Bounds on the charge dispersion of a superconducting island with Josephson energy 3 cos 3φ − 8 cos 4φ

A superconducting island has H = 4(n − g)² + V in units of its charging energy e²/2C, with V = 3 cos 3φ − 8 cos 4φ. The phase φ has period 2π, and n = −i d/dφ counts Cooper pairs, with no cut-off. The offset charge is g. Bound the charge dispersion, Δ, which is the ground energy at g = ½ minus that at g = 0.

Bounds, including derived ones, are rounded outwards (lower ones down, upper ones up). The relative width of Δ's interval comes from the printed numbers.

Gauging g away makes ψ periodic at g = 0 and antiperiodic at g = ½. Let E₀ be the lowest periodic level, and E₊ and E₋ the lowest even and odd antiperiodic ones, so that Δ = min(E₊, E₋) − E₀. In z = cos φ, V = −64z⁴ + 12z³ + 64z² − 9z − 8. Each of these states has the sign of a known function G, so μₜ = ∫zᵗ Gψ dφ are moments of a positive measure (Handy and Bessis). Write (H − E)Gh = GR, with primes for d/dz. Then ∫GRψ = 0 for h = zᵗ is their recursion, and their Hankel minors are nonnegative.
For E₀, with G = 1 and μ₀ = 1:
  R = (4z² − 4)h″ + 4zh′ + (−64z⁴ + 12z³ + 64z² − 9z − 8 − E)h
  −64μₜ₊₄ + 12μₜ₊₃ + 64μₜ₊₂ − 9μₜ₊₁ + [4(t² − 2) − E]μₜ − 4t(t − 1)μₜ₋₂ = 0
  μ₄ = (−8 − E − 9μ₁ + 64μ₂ + 12μ₃)/64
  μ₅ = (−24 − 3E − 91μ₁ − 16Eμ₁ + 48μ₂ + 1060μ₃)/1024
  μ₆ = (−4168 − 265E − 2577μ₁ − 48Eμ₁ + 18576μ₂ − 256Eμ₂ + 3948μ₃)/16384
  μ₂μ₄ − μ₃² = (−8μ₂ − Eμ₂ − 9μ₁μ₂ + 64μ₂² + 12μ₂μ₃ − 64μ₃²)/64 ≥ 0
For E₊, with G = cos(φ/2) and μ₀ = 1:
  R = (4z² − 4)h″ + (8z − 4)h′ + (−64z⁴ + 12z³ + 64z² − 9z − 7 − E)h
  −64μₜ₊₄ + 12μₜ₊₃ + 64μₜ₊₂ − 9μₜ₊₁ + [(4t² + 4t − 7) − E]μₜ − 4tμₜ₋₁ − 4t(t − 1)μₜ₋₂ = 0
  μ₄ = (−7 − E − 9μ₁ + 64μ₂ + 12μ₃)/64
  μ₅ = (−85 − 3E − 11μ₁ − 16Eμ₁ + 48μ₂ + 1060μ₃)/1024
  μ₆ = (−4095 − 265E − 4385μ₁ − 48Eμ₁ + 20880μ₂ − 256Eμ₂ + 3948μ₃)/16384
  μ₂μ₄ − μ₃² = (−7μ₂ − Eμ₂ − 9μ₁μ₂ + 64μ₂² + 12μ₂μ₃ − 64μ₃²)/64 ≥ 0
For E₋, with G = sin(φ/2) and μ₀ = 1:
  R = (4z² − 4)h″ + (8z + 4)h′ + (−64z⁴ + 12z³ + 64z² − 9z − 7 − E)h
  −64μₜ₊₄ + 12μₜ₊₃ + 64μₜ₊₂ − 9μₜ₊₁ + [(4t² + 4t − 7) − E]μₜ + 4tμₜ₋₁ − 4t(t − 1)μₜ₋₂ = 0
  μ₄ = (−7 − E − 9μ₁ + 64μ₂ + 12μ₃)/64
  μ₅ = (43 − 3E − 11μ₁ − 16Eμ₁ + 48μ₂ + 1060μ₃)/1024
  μ₆ = (−3711 − 265E − 289μ₁ − 48Eμ₁ + 20880μ₂ − 256Eμ₂ + 3948μ₃)/16384
  μ₂μ₄ − μ₃² = (−7μ₂ − Eμ₂ − 9μ₁μ₂ + 64μ₂² + 12μ₂μ₃ − 64μ₃²)/64 ≥ 0

An h with R > 0 contradicts this, and so excludes E. For G = 1 and E = −0.7,
  h = z⁸ − 0.7z⁷ − 1.8z⁶ + 0.9z⁵ + 4.8z⁴ − 1.66z³ − 3.85z² + 0.57z + 4.206
  h′ = 8z⁷ − 4.9z⁶ − 10.8z⁵ + 4.5z⁴ + 19.2z³ − 4.98z² − 7.7z + 0.57
  h″ = 56z⁶ − 29.4z⁵ − 54z⁴ + 18z³ + 57.6z² − 9.96z − 7.7
  R = −64z¹² + 56.8z¹¹ + 170.8z¹⁰ − 133z⁹ − 156.6z⁸ + 105.55z⁷ + 55.52z⁶ − 31.09z⁵ − 5.644z⁴ + 1.96z³ + 0.159z² + 0.105z + 0.0962
R is positive for −1 < z < 1. As h > 0 too, the local energy E + R/h exceeds E, and E₀ > −0.7 (Barta).
For G = 1 and E = −0.62,
  h = −z⁸ + 0.73z⁷ + 1.82z⁶ − 0.93z⁵ − 5z⁴ + 1.73z³ + 4.05z² − 0.6z − 4.4
  h′ = −8z⁷ + 5.11z⁶ + 10.92z⁵ − 4.65z⁴ − 20z³ + 5.19z² + 8.1z − 0.6
  h″ = −56z⁶ + 30.66z⁵ + 54.6z⁴ − 18.6z³ − 60z² + 10.38z + 8.1
  R = 64z¹² − 58.72z¹¹ − 171.72z¹⁰ + 137.08z⁹ + 170.13z⁸ − 108.9274z⁷ − 77.4216z⁶ + 33.9434z⁵ + 16.53z⁴ − 3.7374z³ − 1.289z² + 0.108z + 0.072
R is positive for −1 < z < 1, with minimum 0.0063 at z ≈ −0.948. Here h < 0, so the local energy E + R/h is below E, and E₀ < −0.62.
For G = sin(φ/2) and E = 0.03,
  h = z⁸ − z⁷ − 1.6z⁶ + 1.6z⁵ + 4.7z⁴ − 3.23z³ − 3.95z² + 1.57z + 5.336
  h′ = 8z⁷ − 7z⁶ − 9.6z⁵ + 8z⁴ + 18.8z³ − 9.69z² − 7.9z + 1.57
  h″ = 56z⁶ − 42z⁵ − 48z⁴ + 32z³ + 56.4z² − 19.38z − 7.9
  R = −64z¹² + 76z¹¹ + 154.4z¹⁰ − 194.6z⁹ − 94.03z⁸ + 194.95z⁷ − 9.112z⁶ − 86.548z⁵ + 20.565z⁴ + 14.9289z³ − 4.0175z² − 0.5811z + 0.36792
R is positive for −1 < z < 1, with minimum 0.019 at z ≈ −0.857. Also h > 0, so E₋ > 0.03.
For G = sin(φ/2) and E = 0.12,
  h = −z⁸ + 1.2z⁷ + 1.7z⁶ − 1.8z⁵ − 5.1z⁴ + 3.5z³ + 4.28z² − 1.65z − 5.743
  h′ = −8z⁷ + 8.4z⁶ + 10.2z⁵ − 9z⁴ − 20.4z³ + 10.5z² + 8.56z − 1.65
  h″ = −56z⁶ + 50.4z⁵ + 51z⁴ − 36z³ − 61.2z² + 21z + 8.56
  R = 64z¹² − 88.8z¹¹ − 158.4z¹⁰ + 221.4z⁹ + 121.92z⁸ − 187.444z⁷ − 11.024z⁶ + 62.876z⁵ − 21.516z⁴ − 7.556z³ + 6.3444z² + 0.475z + 0.05016
R is positive for −1 < z < 1, with minimum 0.013 at z ≈ −0.958. Here h < 0, so the local energy E + R/h is below E, and E₋ < 0.12.
Together these prove 0.65 < E₋ − E₀ < 0.82. The table has the best bounds found as more moments are used, each with an exactly checked h. Diagonalization guides the search for E.

moments up to | E₀ | E₊ | E₋ | Δ | seconds
z⁴ | [−11.02, 10.31] | [−10.02, 11.30] | [−10.07, 11.27] | ≤ 22.3 | 0.1
z⁶ | [−9.18, 7.41] | [−6.20, 7.58] | [−8.16, 10.44] | ≤ 16.8 | 0.09
z⁸ | [−1.81, 0.02] | [−0.02, 1.10] | [−1.03, 1.05] | ≤ 2.86 | 0.1
z¹⁰ | [−1.37, 0.02] | [0.23, 0.91] | [−0.61, 0.89] | ≤ 2.26 | 0.1
z¹² | [−0.682, −0.627] | [0.557, 0.579] | [0.047, 0.105] | [0.674, 0.787] | 0.1
z¹⁶ | [−0.65395, −0.65322] | [0.56781, 0.56801] | [0.07543, 0.07616] | [0.72865, 0.73011] | 0.2

The last interval for Δ has a width of 0.0020 times its midpoint. At g = ½ the ground state is odd about φ = 0 in this gauge, and the first excitation energy lies in [0.49165, 0.49258].

The same method gives Δ as the capacitance is scaled, with V and the unit of energy kept.

factor | Δ
0.5 | [1.85410, 1.85424]
1 | [0.72865, 0.73011]
2 | [0.116527, 0.116607]
3 | [0.0099934, 0.0100029]